Weighted clusters for the mixed-field Ising antiferromagnet on a bond-depleted kagome lattice, J = (1, 0.2), g = 0.8, h = 0.5

Spins 1/2 with Pauli matrices X, Y, Z sit on an infinite kagome lattice with 1/3 of its bonds removed. Its 2D cell has nine sites (A1 to A6, B1 to B3), and A5(−1,1) is A5 shifted by (−1,1) cells. Each cell's twelve bonds form two symmetry classes:
class 1, J₁ = 1: A1–B1, A2–B2, A3–B1, A4–B3, A5–B3, A6–B2 (making three-site paths)
class 2, J₂ = 0.2: A1–A2, A1–A5(−1,1), A2–A4(0,1), A3–A4, A3–A6(−1,0), A5–A6 (making hexagons)
H = Σ J ZᵢZⱼ − h Σ Xᵢ − g Σ Zᵢ counts each bond once, with g = 0.8 and h = 0.5. Bound the ground-state energy per site, e.

Bounds are rounded outwards (lower ones down, upper ones up). Gaps and percentages come from the printed numbers.

Let z₁, z₂ be the means of ⟨ZZ⟩ over each class, x(A), x(B) those of ⟨X⟩ over each letter's sites and m(A), m(B) those of ⟨Z⟩ over each letter's sites. Then e = (2/3)z₁ + (2/15)z₂ − (1/3)x(A) − (1/6)x(B) − (8/15)m(A) − (4/15)m(B). A site's X term anticommutes with its half of its bonds plus its Z term, of norm 1.5 at an A site and 1.8 at a B site. Their squares add, so e ≥ −(2/3)√(0.5² + 1.5²) − (1/3)√(0.5² + 1.8²) ≥ −1.6769.

Any state bounds e from above. These repeat a unit along the given cell vectors, perhaps with commuting or disjoint gates on top, so that interval arithmetic can evaluate them on the infinite lattice.
optimized unit | repeated by | e ≤
nine unentangled spins | (1,0) (0,1) | −0.9008
nine spins with 12 commuting gates exp(−iθSᶻSᶻ), one a bond, in local axes | (1,0) (0,1) | −0.9060
one 15-site and one 12-site cluster | (1,0) (1,−3) | −0.9208
one 15-site and one 12-site cluster joined by six 4-site and one 3-site gate | (1,0) (1,−3) | −0.9219

For Anderson's cluster bound, spread one cell's total couplings, 6 for z₁, 1.2 for z₂, −3 for x(A), −1.5 for x(B), −4.8 for m(A) and −2.4 for m(B), over the matching terms in a cluster, to make an operator W. Averaged over its symmetry copies, ⟨W⟩ = 9e in the ground state, so e ≥ λ/9 for its lowest eigenvalue λ. The weights can be tuned, and other terms added with weights that cancel over equivalent places, since neither changes that average. These are five of 46 clusters tried with tuned weights, each the best trade-off of bound and simplicity in its size range, except V, picked as a weaker contrast:
I, B1 with its two neighbours and two further sites: B1, A1, A3, A2, A6(−1,0)
II, B1 with its two neighbours and four further sites: B1, A1, A3, A4, A5(−1,1), A2, A6(−1,0)
III, a 9-site ring: A1, A2, B2, A6, A5, B3, A4, A3, B1
IV, B1 with its two neighbours and eight further sites: B1, A1, A3, A4, A5(−1,1), A2, A6(−1,0), B2, B2(−1,0), B3, B3(−1,1)
V, a class-2 bond with its four neighbours and five further sites: A1, A2, B2, A5(−1,1), A4(0,1), B1, A6(−1,1), A3(0,1), A6, B3(−1,1), A3(1,0)

The table has certified lower bounds on e, with the number of free weights in brackets. The gap is from a row's best bound to the best trial state's energy, relative to that energy's magnitude, 0.9219.
cluster | sites | bonds by class | equal weights | tuned weights | added pair terms | added three-site terms | gap | seconds
I | 5 | 2+2 | −1.1424 | −0.9327 (2) | none free | none free | 1.2% | <0.1
II | 7 | 2+4 | −1.3179 | −0.9307 (5) | −0.9303 (9) | none free | 0.91% | 0.1
III | 9 | 6+3 | −0.9269 | −0.9269 (3) | −0.9269 (8) | −0.9269 (12) | 0.54% | 0.1
IV | 11 | 6+4 | −0.9598 | −0.9287 (11) | −0.9255 (53) | not run | 0.39% | 7
V | 11 | 4+7 | −1.0854 | −0.9302 (27) | −0.9272 (166) | not run | 0.57% | 55
On IV, tuned weights close 82% of the gap from −0.9598 and added pair terms 8.4%.

Number the sites of III from 1 to 9. Equal weights put 1 for z₁ on 1–9, 2–3, 3–4, 5–6, 6–7, 8–9; 0.4 for z₂ on 1–2, 4–5, 7–8; −0.5 for x(A) on 1, 2, 4, 5, 7, 8; −0.5 for x(B) on 3, 6, 9; −0.8 for m(A) on 1, 2, 4, 5, 7, 8; −0.8 for m(B) on 3, 6, 9. Interval Cholesky factorization proves W ≥ −8.3418, so e ≥ −0.9269.

The best lower bound is the table's entry for IV with added pair terms, whose certificate isn't printed. So −0.9255 ≤ e ≤ −0.9219, which is 0.0211 to 0.0247 below the unentangled state's −0.9008. Diagonalizing 9 sites with periods (1,0) (0,1) gives an uncertified −0.9249.
uncertified mean | optimum of cluster IV | best trial state | difference × coefficient in e
z₁ | −0.7593 | −0.7561 | 0.0021
z₂ | 0.2020 | 0.3706 | 0.0225
x(A) | 0.5080 | 0.5044 | 0.0012
x(B) | 0.5282 | 0.5435 | −0.0026
m(A) | 0.5760 | 0.6539 | −0.0415
m(B) | −0.4441 | −0.5257 | 0.0218
The last column adds up to 0.0035, which differs from cluster IV's gap of 0.0036 owing to rounding.

Retuning cluster III, without added terms, at other values of h gives these bounds, beside some of its uncertified means:
h | e ≥ | x(A) | x(B)
0.1 | −0.8044 | 0.10 | 0.08
0.3 | −0.8435 | 0.31 | 0.30
0.7 | −1.0485 | 0.67 | 0.70
0.9 | −1.1955 | 0.77 | 0.80
1.3 | −1.5301 | 0.87 | 0.89
Used as a trial state at another h, the original ground state has energy e + (−(2/3)x(A) − (1/3)x(B))(h − 0.5), which can't be below that row's bound. Since e ≤ −0.9219, h = 0.7 gives (2/3)x(A) + (1/3)x(B) ≤ (−1.0485 + 0.9219)/(−0.2) ≤ 0.633 and h = 0.3 gives (2/3)x(A) + (1/3)x(B) ≥ (−0.8435 + 0.9219)/0.2 ≥ 0.392.